24 strictly correlated electrons in a dome-shaped cloud with a dome-shaped core

In continuous three-dimensional space, 24 electrons have a density ρ that is the sum of a part ∝ (1 − r²/4)^(3/2) for r < 2, holding 2, and a part ∝ (1 − r²/100)² for r < 10, holding 22. Pairs at distance d repel with w = 1/d. V is the least mean repulsion of any plan, a joint distribution of the 24 positions with density ρ.

Bounds on V are rounded outwards (lower ones down, upper ones up), and percentages come from the printed numbers unless stated otherwise.

A first bound uses only ∫r²ρ = 2·1.5 + 22·(100/3) = 2209/3. As Σ_{i<j} d² = 24Σ|r_i|² − |Σr_i|², the mean d² of the 276 pairs is at most (2/23)·(2209/3) ≈ 64.03, and since w is falling and convex in d², V is at least 276 times w at that d²: V ≥ 34.4.

Upper bounds. The mean number N(r) within r is 1, 2, … at r = 1.12, 1.55, 2.23, 2.84, 3.29, 3.66, 3.99, 4.28, 4.56, 4.81, 5.06, 5.30, 5.54, 5.77, 6.01, 6.25, 6.49, 6.74, 7.00, 7.28, 7.60, 7.97, 8.45. Cut ρ into 2400 thin shells of equal weight, deal them into 100 equally likely configurations, optimize each one's angles and rotate it at random. Placing electrons at N(r) = t, 1 + t, 2 + t, … for 0 < t < 1 gives V ≤ 42.5313, the zigzag t, 2 − t, 2 + t, 4 − t, 4 + t, … gives 42.4907, and annealing the deal gives 42.4750 (20 s).

Lower bounds. Suppose w ≥ g = u(r) + u(r′) + Σ_{l≤L} K_l(r, r′) P_l(cos θ) at all radii and mutual angles θ, where each kernel K_l is positive semidefinite. Summed over all pairs and self-pairs, its term is a sum of squared multipole moments, which average at least those of ρ (zero for l > 0). So V ≥ 23∫ρu + ½∬ρρK₀ − ½Σ∫ρK_l(r, r). A semidefinite program finds g in 22 radial splines, and interval arithmetic checks it everywhere, lowering it slightly where needed. Gaps to the best plan are relative to its repulsion:
L | unknowns | V ≥ | gap | time | g at r = r′ = 5.3
0 | 253 | 30.3206 | 29% | 6 s | 0.094
1 | 506 | 39.2873 | 7.5% | 9 s | 0.133 + 0.063 cos θ
2 | 759 | 41.2038 | 3.0% | 10 s | 0.146 + 0.080 cos θ + 0.029 P₂
3 | 1012 | 42.1069 | 0.87% | 13 s | 0.155 + 0.098 cos θ + 0.050 P₂ + 0.020 P₃
4 | 1265 | 42.3626 | 0.26% | 17 s | 0.159 + 0.106 cos θ + 0.062 P₂ + 0.030 P₃ + 0.010 P₄
6 | 1771 | 42.4457 | 0.069% | 30 s | 0.163 + 0.113 cos θ + 0.072 P₂ + 0.040 P₃ + 0.018 P₄ + 0.006 P₅ + 0.001 P₆
8 | 2277 | 42.4465 | 0.067% | 51 s | 0.163 + 0.113 cos θ + 0.071 P₂ + 0.040 P₃ + 0.018 P₄ + 0.006 P₅ + 0.001 P₆
Terms of g under 0.0005 in size are left out.

So 42.4465 ≤ V ≤ 42.4750. What follows is uncertified. In the best plan, multipole fluctuations account for 5% of the unrounded gap (l = 1), 6% (l = 2), 9% (l = 3), 5% (l = 4), 2% (l = 5) and 4% (l = 6). The rest is any other l, w − g on the plan's pairs, and discretization.

The bound's derivative approximates the Kantorovich potential v = δV/δρ; a trap −v would balance the repulsion. The last three columns are averages over the best plan, for an electron at r and for the count within r:
r | N(r) | ρ | v − v(9.1) | r² × outward force | distance to nearest neighbour | count's variance
0.61 | 0.20 | 0.20 | 3.15 | 0.11 | 2.0 | 0.2
0.91 | 0.60 | 0.17 | 3.04 | 0.32 | 2.0 | 0.2
2.3 | 3.10 | 0.021 | 2.41 | 2.41 | 2.5 | 0.2
3.5 | 5.55 | 0.018 | 1.89 | 5.12 | 3.1 | 0.8
4.3 | 8.07 | 0.015 | 1.56 | 7.55 | 3.7 | 1.1
5 | 10.74 | 0.013 | 1.28 | 9.70 | 3.9 | 0.2
5.6 | 13.25 | 0.011 | 1.06 | 11.63 | 4.3 | 1.0
6.2 | 15.81 | 0.0087 | 0.841 | 13.46 | 4.4 | 0.6
6.8 | 18.24 | 0.0066 | 0.638 | 15.05 | 4.7 | 0.4
7.6 | 21.01 | 0.0041 | 0.391 | 16.80 | 5.3 | 0.5
8.7 | 23.38 | 0.0014 | 0.0958 | 18.64 | 5.6 | 0.7
9.1 | 23.77 | 0.00068 | 0 | 19.14 | 5.8 | 0.2

How closely the rounded series for g follow w at r = r′ = 5.3 (rounded and not yet lowered, they can slightly exceed it):
θ | w | L = 1 | L = 2 | L = 4 | L = 8
15° | 0.723 | 0.194 | 0.249 | 0.348 | 0.384
30° | 0.365 | 0.188 | 0.233 | 0.300 | 0.317
45° | 0.247 | 0.178 | 0.210 | 0.240 | 0.244
60° | 0.189 | 0.165 | 0.182 | 0.188 | 0.189
75° | 0.155 | 0.149 | 0.155 | 0.153 | 0.155
90° | 0.133 | 0.133 | 0.132 | 0.132 | 0.134
105° | 0.119 | 0.117 | 0.114 | 0.119 | 0.120
120° | 0.109 | 0.102 | 0.102 | 0.108 | 0.110
150° | 0.098 | 0.078 | 0.095 | 0.096 | 0.098
180° | 0.094 | 0.070 | 0.095 | 0.095 | 0.094

Each program's dual is a relaxed pair distribution. In any plan 24 + 2⟨Σ_{i<j} P_l(cos θ)⟩ is a mean square, but these distributions need to keep it nonnegative only for l ≤ L:
l | L = 1 | L = 2 | L = 4 | L = 8 | plan
1 | 0.05 | 0.1 | 0.2 | 0.2 | 0.1
2 | −246 | 0.4 | 0.6 | 1.1 | 0.9
3 | 57 | −245 | 1.6 | 1.3 | 1.6
4 | 219 | 202 | 9 | 12 | 11
5 | −16 | 15 | −90 | 4 | 2.4
6 | −129 | 181 | 143 | 4 | 6